Lehmann's bounds on three ¹A₁′ levels of two electrons on six charges 3/2 (centred pentagon, R = 1.5 bohr)

Two electrons move in the continuum around fixed point charges: X(2), X(3), X(4), X(5) and X(6) go round a regular pentagon, at a distance R from X(1) at its centre, where R = 1.5. In atomic units Ĥ = h₁ + h₂ + 1/r₁₂, with h = −∇²/2 − (3/2)/r_X(1) − (3/2)/r_X(2) − (3/2)/r_X(3) − (3/2)/r_X(4) − (3/2)/r_X(5) − (3/2)/r_X(6). Energies omit the Coulomb energy among the centres, 5·(9/4)/1.5 + 5·(9/4)/1.7633 + 5·(9/4)/2.8532 ≈ 17.823. The point group is D5h, with X(1) at (0, 0, 0) and X(2) at (1.50, 0, 0) and the others placed by symmetry. In the sector ¹A₁′ (totally symmetric), the levels are E₀ ≤ E₁ ≤ …, with each multiplet counted once. Enclose the lowest few together.

Energy bounds are rounded outwards (lower ones and ρ down, upper ones up), and certified gaps are rounded up. Heights above E₀ and their percentages come from the printed bounds.

The states of h below −2.65 are counted by the eigenvalues above 1 of its Birman–Schwinger kernel. Expanding that in 1224 Sturmians, with a bound on the rest, shows that eigenvalue number 15 is at most 0.951, so there are only 14: 3×a₁′ + 2×e₁′ + 2×e₂′ + a₂″ + e₁″. Gaussian orbitals |i⟩ approximate those, and a₂″ + e₁′ + a₁′ + e₁″ + e₂′ more, marked °, allow for correlation. Bounds on their residuals prove h ≥ Σ eᵢ|i⟩⟨i| − 2.65(1 − P), where P projects on all 22. These are the main ones used below, with their radius about the centre of charge, their mean inverse distance from each kind of centre (which shows where they sit) and their e:

orbital | √⟨r²⟩ | ⟨1/r_X(1)⟩ | ⟨1/r_X(2)⟩ | e
1a₁′ | 1.02 | 1.55 | 0.69 | −6.148
1e₁′ | 1.51 | 0.78 | 0.74 | −5.001
2a₁′ | 1.62 | 1.19 | 0.69 | −4.230
1e₂′ | 1.73 | 0.65 | 0.76 | −4.127
3a₁′ | 2.1 | 0.60 | 0.47 | −2.952
4a₁′° | 2.0 | 1.37 | 0.54 | −1.992

Without repulsion a configuration has its bare energy, the sum of its e. A state with an electron outside P is only known to lie above −6.148 − 2.65 = −8.798, a ceiling on every bound from these orbitals. Bazley's projection restores part of the repulsion: by Cauchy–Schwarz, 1/r₁₂ is at least the operator that is (Q r₁₂ Q)⁻¹ on a set Q of configurations and 0 elsewhere, so that replacement lowers every level.

Alone in Q, a configuration is lifted by 1/⟨r₁₂⟩, which is less than its true ⟨1/r₁₂⟩, while the others stay at their bare energies. The lowest few are:

sector | configuration | bare | ⟨r₁₂⟩ | bare + 1/⟨r₁₂⟩ | ⟨1/r₁₂⟩
¹A₁′ | (1a₁′)² | −6.148 − 6.148 = −12.296 | 1.316 | −11.54 | 1.00
¹A₁′ | 1a₁′ 2a₁′ | −6.148 − 4.230 = −10.378 | 1.679 | −9.78 | 0.930
¹A₁′ | (1e₁′)² | −5.001 − 5.001 = −10.002 | 1.896 | −9.47 | 0.785
¹A₁′ | 1a₁′ 3a₁′ | −6.148 − 2.952 = −9.100 | 2.164 | −8.64 | 0.566
¹A₁′ | (2a₁′)² | −4.230 − 4.230 = −8.460 | 2.087 | −7.98 | 0.670
¹A₁′ | (1e₂′)² | −4.127 − 4.127 = −8.254 | 1.988 | −7.75 | 0.754
¹A₁′ | 1a₁′ 4a₁′° | −6.148 − 1.992 = −8.140 | 1.979 | −7.63 | 0.824

That projection supplies a ρ ≤ Eₙ. Take the lowest n Ritz functions ψ of K correlated Gaussians, with upper bounds λ and residuals r = (Ĥ − λ)ψ. If their matrix of (Ĥ − x)(Ĥ − ρ) has k negative eigenvalues, then at least k levels lie between x and ρ, so Eₙ₋ₖ > x. That is Lehmann's bound. Even with half its kinetic energy, h is certified to stay above −7.8. So with T the electrons' kinetic energy and any s > 0, Ĥ + c ≥ (T + s)/2 for c = 15.6 + s/2. Dividing the product by Ĥ + c gives a weighted bound, in which (ρ + c)μ takes the place of ‖r‖² when x is near λ, for a certified μ ≥ 2⟨r|(T + s)⁻¹|r⟩. For comparison, "one by one" estimates the gap from applying that to single functions from the top down, each taking as its ρ the better of the result for the level above and Bazley's bound on it.

¹A₁′ has 4·5/2 (a₁′⊗a₁′) + 3·4/2 (e₁′⊗e₁′) + 3·4/2 (e₂′⊗e₂′) + 2·3/2 (a₂″⊗a₂″) + 2·3/2 (e₁″⊗e₁″) = 28 configurations. With Q made from the lowest orbitals:

orbitals | size of Q | E₀ ≥ | E₁ ≥ | E₂ ≥ | E₃ ≥
1 | 1 | −11.537 | −10.378 | −10.002 | −9.100
3 | 2 | −11.511 | −10.378 | −9.441 | −9.100
4 | 4 | −11.470 | −9.707 | −9.363 | −9.100
6 | 5 | −11.468 | −9.707 | −9.323 | −9.100
9 | 7 | −11.463 | −9.706 | −9.320 | −9.100
14 | 14 | −11.453 | −9.693 | −9.310 | ceiling
17 | 19 | −11.443 | −9.679 | −9.308 | ceiling
22 | 28 | −11.433 | −9.655 | −9.298 | ceiling

Take n = 3, ρ = −8.798, s = 2 and c = 16.6. In brackets is each Ritz value's gap to its weighted lower bound, with both rounded outwards:

K | λ₀ | λ₁ | λ₂ | seconds
3 | −11.167 (3.335) | −9.259 (3.653) | −8.967 (3.211) | 0.4
6 | −11.303 (1.651) | −9.483 (2.221) | −9.083 (1.735) | 1.1
12 | −11.373 (0.137) | −9.530 (0.988) | −9.192 (0.935) | 2.3
24 | −11.388 (0.032) | −9.555 (0.194) | −9.223 (0.332) | 5.9
48 | −11.3917 (0.0062) | −9.563 (0.033) | −9.230 (0.065) | 20
96 | −11.39238 (0.00096) | −9.5644 (0.0048) | −9.2319 (0.0084) | 74

At K = 96, the certified gaps compare with the estimates from the matrix's diagonal alone:

level | ‖r‖²/(ρ − λ) | unweighted gap | μ(ρ + c)/(ρ − λ) | weighted gap | one by one
E₀ | 0.321/2.59438 ≈ 0.12 | 0.13 | 0.000316·7.802/2.59438 ≈ 0.00095 | 0.00096 | 0.0012
E₁ | 0.355/0.7664 ≈ 0.46 | 0.49 | 0.000465·7.802/0.7664 ≈ 0.0047 | 0.0048 | 0.011
E₂ | 0.291/0.4339 ≈ 0.67 | 0.65 | 0.000464·7.802/0.4339 ≈ 0.0083 | 0.0084 | 0.0083

level | leading configurations (uncertified) | best enclosure | height above E₀
E₀ | (1a₁′)² 96% | [−11.39334, −11.39238] | —
E₁ | 1a₁′ 2a₁′ 72%, (1e₁′)² 21% | [−9.5692, −9.5644] | [1.82318, 1.82894] (±0.16%)
E₂ | (1e₁′)² 73%, 1a₁′ 2a₁′ 22% | [−9.2403, −9.2319] | [2.15208, 2.16144] (±0.22%)